The bottom of a frustrated band on an infinite decorated chain of three sites per cell

The operator cᵢ† puts a particle on site i. H is the sum of h over all shifts of the site numbers by multiples of 3. Enclose the lowest one-particle energy E₀ for
  (a) h = (c₁†c₂ + c₁†c₃ − c₁†c₄ − c₂†c₄ + c₂†c₅ − c₃†c₄ + h.c.) + c₁†c₁ + c₂†c₂
  (b) h = (c₁†c₂ + c₁†c₃ − c₁†c₄ − c₂†c₄ + c₂†c₅ − c₃†c₄ + h.c.) − c₃†c₃
  (c) h = (c₁†c₂ + c₁†c₃ + 2c₁†c₄ + 2c₂†c₄ + c₂†c₅ + c₃†c₄ + h.c.) − c₃†c₃
  (d) h = (2c₁†c₂ − 2c₁†c₃ + c₁†c₄ + 2c₂†c₄ + c₂†c₅ − 2c₃†c₄ + h.c.) + 2c₂†c₂ + 2c₃†c₃

Bounds, including intermediate ones, are rounded outwards (lower ones down, upper ones up). Percentages come from the rounded numbers as printed.

(a) For amplitudes that gain a phase z = exp(ik) per cell, H becomes
  [1 − z − z⁻¹, 1 − z⁻¹, 1 − z⁻¹]
  [1 − z, 1 + z + z⁻¹, 0]
  [1 − z, 0, 0]
Making every hopping negative can only lower E₀, as replacing ψ by |ψ| shows. The least ratio Hψ/ψ of any positive ψ is then a lower bound (Barta). With all hoppings negative and z = 1, (9, 7, 5) goes to (−33, −25, −18), so E₀ ≥ −11/3 ≥ −3.67.

With the true signs, and x = cos k in [−1, 1], the leading minors of H + 2.2 are
  −2x + 3.2 ≥ 1.2, least at x = 1
  −4x² + 2x + 8.24 ≥ 2.24, least at x = −1
  −4.8x² + 6.8x + 11.728 ≥ 0.128, least at x = −1
The last is never negative and the others are positive, so by Sylvester's criterion E₀ ≥ −2.2. But det(H + 2.1) = −4.4x² + 6.4x + 9.781 is −1.019 at x = −1, so a level lies below −2.1.

Hence −2.2 ≤ E₀ ≤ −2.1, a gap of 3.6% of the upper bound's depth below the spectrum's mean (at 2/3). Numerically (uncertified) E₀ ≈ −2.1895, so the upper bound has 90% of the slack.

(b) Now H(z) is
  [−z − z⁻¹, 1 − z⁻¹, 1 − z⁻¹]
  [1 − z, z + z⁻¹, 0]
  [1 − z, 0, −1]
With all hoppings negative and z = 1, (9, 7, 5) goes to (−42, −32, −23), so E₀ ≥ −14/3 ≥ −4.67.

With the true signs, the leading minors of H + 3.2 are
  −2x + 3.2 ≥ 1.2, least at x = 1
  −4x² + 2x + 8.24 ≥ 2.24, least at x = −1
  −4.8x² + 6.8x + 11.728 ≥ 0.128, least at x = −1
So E₀ ≥ −3.2. But det(H + 3.1) = −4.4x² + 6.4x + 9.781 is −1.019 at x = −1, so a level lies below −3.1.

Hence −3.2 ≤ E₀ ≤ −3.1, a gap of 3.6% of the upper bound's depth below the spectrum's mean (at −1/3). Numerically E₀ ≈ −3.1895, so the upper bound has 90% of the slack.

(c) Now H(z) is
  [2z + 2z⁻¹, 1 + 2z⁻¹, 1 + z⁻¹]
  [1 + 2z, z + z⁻¹, 0]
  [1 + z, 0, −1]
With all hoppings negative and z = 1, (8, 5, 3) goes to (−53, −34, −19), so E₀ ≥ −34/5 = −6.8.

With the true signs, the leading minors of H + 4.5 are
  4x + 4.5 ≥ 0.5, least at x = −1
  8x² + 23x + 15.25 ≥ 0.25, least at x = −1
  24x² + 67.5x + 44.375 ≥ 0.875, least at x = −1
So E₀ ≥ −4.5. But det(H + 4.4) = 23.2x² + 63.36x + 40.024 is −0.136 at x = −1, so a level lies below −4.4.

Hence −4.5 ≤ E₀ ≤ −4.4, a gap of 2.5% of the upper bound's depth below the spectrum's mean (at −1/3). Numerically E₀ ≈ −4.4142, so the lower bound has 86% of the slack.

(d) Now H(z) is
  [z + z⁻¹, 2 + 2z⁻¹, −2 − 2z⁻¹]
  [2 + 2z, 2 + z + z⁻¹, 0]
  [−2 − 2z, 0, 2]
With all hoppings negative and z = 1, (8, 5, 4) goes to (−52, −32, −24), so E₀ ≥ −13/2 = −6.5.

With the true signs, the leading minors of H + 3.3 are
  2x + 3.3 ≥ 1.3, least at x = −1
  4x² + 9.2x + 9.49 ≥ 4.29, least at x = −1
  5.2x² − 9.64x + 7.897 ≥ 3.4292, least at x ≈ 0.927
So E₀ ≥ −3.3. But det(H + 3.2) = 4.8x² − 11.84x + 3.328 is −3.712 at x = 1, so a level lies below −3.2.

Hence −3.3 ≤ E₀ ≤ −3.2, a gap of 2.2% of the upper bound's depth below the spectrum's mean (at 4/3). Numerically E₀ ≈ −3.2524, so the upper bound has 52% of the slack.